Temple and Schur bounds for Mn₄ as an open chain of 4

All 4 sites are Mn²⁺ (s = 5/2). H = Σ J Sᵢ·Sⱼ over 3 bonds (model values, cm⁻¹):
J = 5 on 1–2, 2–3
J = 3 on 3–4
Bound E(S), the lowest energy of total spin S, and find the ground state's spin.

Bounds are rounded outwards (lower ones down, upper ones up), and the squared elements w and the terms of Schur's sum are rounded up. Errors and differences come from the printed numbers.

With S(…) summing spins, H is H₀ = 5 S(1,3)·S₂ plus V = 3 S₃·S₄. If S(1,3) and S(1,2,3) have spins a and b, H₀ has Kambe's levels ε = −2.5 a(a+1) + 2.5 b(b+1) − 21.875. Also 3 S₃·S₄ ≥ −3×(5/2)×(5/2 + 1) = −26.25.

By Weyl, a sector's nth level is at least its nth ε − 26.25; ρ is this bound for n = 2. Its first Kambe state has ⟨H⟩ = η ≥ E, where each bond of V adds J × projection factors × the dot product of the groups it joins. V's squared elements w to other states follow from 6j symbols, and only nonzero ones are listed. Temple gives E ≥ η − Σw/(ρ − η) if η < ρ. The Schur complement gives E ≥ L if L < ρ and Σ w/(ε − 26.25 − L) ≤ η − L.

S = 0, 6 multiplets: (a, b) = (5, 5/2) at ε = −75, (4, 5/2) at −50, (3, 5/2) at −30, (2, 5/2) at −15, …
  η = −75 + 3×(6/7)×(−35/4) = −97.5, and ρ = −76.25.
  To (4, 5/2) at −50: w = 3²×275/144 < 17.19
  Temple: E ≥ −97.5 − 17.19/21.25 ≥ −98.309.
  Schur: L = −98.281 works, as 17.19/22.031 ≤ 0.7803 ≤ 0.781.

S = 1, 15 multiplets: (a, b) = (5, 5/2) at ε = −75, (4, 3/2) at −62.5, (5, 7/2) at −57.5, (4, 5/2) at −50, …
  η = −75 + 3×(6/7)×(−31/4) = −1329/14, between −94.92858 and −94.92857, and ρ = −88.75.
  To (4, 3/2) at −62.5: w = 3²×77/54 < 12.834
  To (5, 7/2) at −57.5: w = 3²×75/98 < 6.8878
  To (4, 5/2) at −50: w = 3²×10571/7056 < 13.484
  To (4, 7/2) at −32.5: w = 3²×25/2646 < 0.085035
  Temple: E ≥ −94.92858 − 33.290835/6.17857 ≥ −100.317.
  Schur: L = −97.527 works, as 12.834/8.777 + 6.8878/13.777 + 13.484/21.277 + 0.085035/38.777 ≤ 1.46224 + 0.49995 + 0.63374 + 0.0022 = 2.59813 ≤ 2.59842.

S = 2, 21 multiplets: (a, b) = (5, 5/2) at ε = −75, (4, 3/2) at −62.5, (5, 7/2) at −57.5, (3, 1/2) at −50, …
  η = −75 + 3×(6/7)×(−23/4) = −1257/14, between −89.7858 and −89.7857, and ρ = −88.75.
  To (4, 3/2) at −62.5: w = 3²×11/3 = 33
  To (5, 7/2) at −57.5: w = 3²×405/196 < 18.6
  To (4, 5/2) at −50: w = 3²×5819/7056 < 7.423
  To (4, 7/2) at −32.5: w = 3²×5/196 < 0.2296
  Temple: E ≥ −89.7858 − 59.2526/1.0357 ≥ −146.996, worse than Weyl's −101.25.
  Schur: L = −96.136 works, as 33/7.386 + 18.6/12.386 + 7.423/19.886 + 0.2296/37.386 ≤ 4.468 + 1.5017 + 0.3733 + 0.0062 = 6.3492 ≤ 6.3502.

S = 3, 24 multiplets: (a, b) = (5, 5/2) at ε = −75, (4, 3/2) at −62.5, (5, 7/2) at −57.5, (3, 1/2) at −50, …
  η = −75 + 3×(6/7)×(−11/4) = −1149/14, between −82.0715 and −82.0714, and ρ = −88.75.
  To (4, 3/2) at −62.5: w = 3²×11/2 = 49.5
  To (5, 7/2) at −57.5: w = 3²×675/196 < 31
  To (4, 5/2) at −50: w = 3²×1331/7056 < 1.698
  To (4, 7/2) at −32.5: w = 3²×25/588 < 0.3827
  Temple fails, as η ≥ ρ.
  Schur: L = −94.209 works, as 49.5/5.459 + 31/10.459 + 1.698/17.959 + 0.3827/35.459 ≤ 9.0676 + 2.964 + 0.0946 + 0.0108 = 12.137 ≤ 12.1375.

Diagonalization certifies −98.03635 ≤ E(0) ≤ −98.03634. Errors from that upper end, relative to η − E ≈ −97.5 + 98.03634 = 0.53634, with Schur and Ritz keeping the lowest Kambe states exactly:
  Weyl: ≥ −101.25 (599%)
  Temple: ≥ −98.309 (51%)
  1 state: ≥ −98.281 (46%), ≤ −97.5 (100%)
  2 states: ≥ −98.0427 (1.2%), ≤ −98.020 (3.0%)
  3 states: ≥ −98.03649 (0.028%), ≤ −98.03596 (0.071%)
Second-order perturbation theory, −97.5 − 17.19/25 ≈ −98.188, is too low by 28% of η − E.

For other spins Weyl gives E(4) ≥ −101.25 from (5, 5/2), E(5) ≥ −101.25 from (5, 5/2), E(6) ≥ −83.75 from (5, 7/2), and no less for the rest. Schur improves that to E(4) ≥ −91.763 and E(5) ≥ −84.988. So S = 0 is lowest, by between −97.527 + 98.03634 = 0.50934 and −94.92857 + 98.03635 = 3.10778 cm⁻¹.